Lower bounds from smaller clusters, for charges (+3, −1, −1, −1, −1) of masses (∞, 3, 3, 1, 1)

Five point charges move in continuous three-dimensional space, with H = Σ pᵢ²/2mᵢ + Σᵢ<ⱼ qᵢqⱼ/rᵢⱼ and ħ = 1. Particles 1 to 5 have charges +3, −1, −1, −1, −1 and masses ∞, 3, 3, 1, 1. E is the bottom of the spectrum, with identical particles symmetric in space. Labels such as 12 name groups of particles. Bound E by splitting H.

Bounds are rounded outwards (lower ones down, upper ones up). Gaps, and percentages of them, come from the printed numbers.

If H is split into pieces, E is at least the sum of their ground energies. An attraction −g/r with kinetic energy νk²/2, where the momentum k is conjugate to the separation, has the ground energy −g²/(2ν). An isolated pair has ν = 1/mᵢ + 1/mⱼ:
attracting pairs | g | ν | energy alone
12, 13 | 3 | 1/3 | −13.5
14, 15 | 3 | 1 | −4.5

Drop the repulsions (23, 24, 25, 34, 35, 45) and divide each particle's kinetic energy equally among its attractions. Rounded down, the pairs get ν₁₂ = ν₁₃ = 1/3; ν₁₄ = ν₁₅ = 1, so E ≥ −½[2 × 9/(1/3) + 2 × 9/1] = −36.000. Letting each k mix in the other particles' momenta was found to gain under 2%.

A triple can also keep part of a repulsion. Each takes a positive part of the kinetic form, which fixes its three ν (rounded here, with their shares of the isolated values; the rest of each is spent in triples that lack that pair). Its energy is at least inf (hφ)/φ for its Hamiltonian h and any φ > 0 (Barta). Here log φ is a polynomial of 255 terms in compactified distances, and Bernstein expansions verify the infimum. With optimized shares:
123: potential −1.74/r₁₂ − 1.74/r₁₃ + 1/r₂₃, with ν₁₂ = 0.1797 (54%), ν₁₃ = 0.1797 (54%), ν₂₃ = 0.3348 (50%). Its pair 12 alone would have −8.424, and the triple is above −11.6321.
124 (and likewise 125, 134, 135): potential −0.63/r₁₂ − 1.05/r₁₄ + 1/r₂₄, with ν₁₂ = 0.07669 (23%), ν₁₄ = 0.21230 (21%), ν₂₄ = 0.26039 (20%). Its pair 14 alone would have −2.597, and the triple is above −2.6177.
145: potential −0.9/r₁₄ − 0.9/r₁₅ + 1/r₄₅, with ν₁₄ = 0.5741 (57%), ν₁₅ = 0.5741 (57%), ν₄₅ = 1.1446 (57%). Its pair 14 alone would have −0.7055, and the triple is above −0.7091.
So E ≥ −11.6321 − 4 × 2.6177 − 0.7091 ≥ −22.812.

From above, 300 correlated Gaussians give E ≤ −22.459, in ball arithmetic. Relative to that energy:
pieces | E ≥ | gap | seconds
pairs, equal shares | −36.000 | 60% | –
triples | −22.812 | 1.6% | 76
Thus −22.812 ≤ E ≤ −22.459, from the row for triples. Triples close 97% of the gap that pairs leave.

The rest is uncertified. The triples' own trial energies add up to −22.698, so up to about 32% of their gap comes from bounding them, and the rest from the splitting. With the repulsions dropped, the best triples would give about −36.0. In the Gaussian state the repulsion is 4.67 (23), 3.16 (24, 25, 34, 35) and 0.361 (45), or 60% of the pairs' gap of 13.541. Each triple's mean in that state exceeds its bound. The last column is the loss, relative to |E|, of the best splitting without that triple and its copies.
triple | mean | excess, over all copies | loss without it
123 | −11.5530 | 0.0791 | 22%
124 (×4) | −2.5615 | 0.2248 | 29%
145 | −0.6602 | 0.0489 | 2.0%

The relaxations' optimal ⟨1/r⟩, beside the Gaussian state's:
pairs | coupling | triples' optimum | Gaussians
12, 13 | −3 | 7.9 | 8.02
14, 15 | −3 | 0.79 | 0.829
23 | +1 | 4.4 | 4.67
24, 25, 34, 35 | +1 | 0.63 | 0.791
45 | +1 | under 0.04 | 0.361